13 repelling beads joined by 14 springs

Classical beads a to m move in three dimensions. Each of the springs ab, am, bc, cd, de, dj, dk, ef, fg, gh, hi, ij, kl, lm has the energy r²/2, and each of the 78 pairs of beads adds 1/r, r being their distance. Springs can cross. Enclose the lowest energy E₀.

Bounds are rounded outwards (lower ones down, upper ones up), the best c down, and energies in other dimensions up. Gaps come from the printed bounds.

For any w > 0, 1/r ≥ m(w) − wr²/2 with m = (3/2)w^(1/3), and equality at w = 1/r³. Giving each pair a weight w leaves Σ m(w) plus a quadratic form in the positions, with the matrix Ω = L − L(w), where L is the springs' graph Laplacian and L(w) that of the weights. So Ω ⪰ 0 proves E₀ ≥ Σ m(w).

Equal weights. The degrees are 2, 2, 2, 4, 2, 2, 2, 2, 2, 2, 2, 2, 2, and det(λ − L) = λ(λ³ − 5λ² + 6λ − 1)(λ³ − 7λ² + 14λ − 7)²(λ³ − 9λ² + 22λ − 13). Its lowest nonzero root, 0.1981, must cover the eigenvalue 13w of L(w), so w = 0.01523 (rounded down) and E₀ ≥ 29.00.

Paths. There are 14, 18, 22, 12, 8, 4 pairs at graph distances D = 1, 2, 3, 4, 5, 6. Try w = c/D³. By Cauchy–Schwarz a pair's r² is at most D times the sum of r² along a shortest path, so it loads each spring there by c/D², shared equally among such paths. The loads, divided by c, are
cd de dj dk: 1 + 4/4 + 7/9 + 6/16 + 4/25 + 2/36 = 3.3683
bc ef ij kl: 1 + 2/4 + 5/9 + 4/16 + 4/25 + 2/36 = 2.5211
ab fg hi lm: 1 + 2/4 + 3/9 + 2/16 + 2/25 + 2/36 = 2.0939
am gh: 1 + 2/4 + 3/9 = 1.8333
Loads up to 1 keep Ω ⪰ 0, so c ≈ 0.2969. The unrounded c gives m ≈ 1.0007, 0.5003, 0.3336, 0.2502, 0.2001, 0.1668 and E₀ ≥ 35.62. Testing Ω directly allows c = 0.3869, for 38.91.

Free weights. E is convex in the Gram matrix of the beads, so its minimum in 12 dimensions is easy to find, and its unrounded distances give the best w, here rounded down.
pairs | D | r | w | m
ab fg hi lm | 1 | 1.289 | 0.466 | 1.16293
am gh | 1 | 1.250 | 0.512 | 1.20000
bc ef ij kl | 1 | 1.400 | 0.364 | 1.07101
cd de dj dk | 1 | 1.601 | 0.243 | 0.93604
ac eg hj km | 2 | 2.490 | 0.0647 | 0.60218
al bm fh gi | 2 | 2.222 | 0.0911 | 0.67494
bd df di dl | 2 | 2.918 | 0.0402 | 0.51385
ce cj ek jk | 2 | 2.863 | 0.0426 | 0.52388
ck ej | 2 | 2.030 | 0.119 | 0.73780
ad dg dh dm | 3 | 3.751 | 0.0189 | 0.39956
ak cm eh gj | 3 | 2.956 | 0.0387 | 0.50737
be bj cf ci el fk ik jl | 3 | 4.188 | 0.0136 | 0.35804
bk cl ei fj | 3 | 2.698 | 0.0508 | 0.55554
bl fi | 3 | 2.622 | 0.0554 | 0.57182
ae aj cg ch em gk hk jm | 4 | 5.079 | 0.00763 | 0.29530
bf bi fl il | 4 | 5.534 | 0.0059 | 0.27105
af ai bg bh fm gl hl im | 5 | 6.470 | 0.00369 | 0.23179
ag ah gm hm | 6 | 7.449 | 0.00241 | 0.20111
Ω has the diagonal 0.781, 0.886, 0.992, 2.792, 0.992, 0.886, 0.781, 0.781, 0.886, 0.992, 0.992, 0.886, 0.781, and exact elimination finds only the positive pivots 0.781, 0.521, 0.315, 1.24, 0.669, 0.347, 0.152, 0.08, 0.305, 0.007, 0.01, 0.009. So E₀ ≥ 41.778. Weights of 14 digits (0.02 s) give 41.797937, and with the best of 150 descents in 3D,
41.797937 ≤ E₀ ≤ 41.797938.

Relative to the upper bound, the gap is 31% with equal weights, 15% with paths, 6.9% with the best c and under 0.0001% with free weights. The relaxed optimum spans 3 dimensions (numerically), with Σx² = 88.0, 6.28, 6.28 along its principal axes. The best energies found in 1D (56.4498) and in 2D (41.8512) obey the same bound.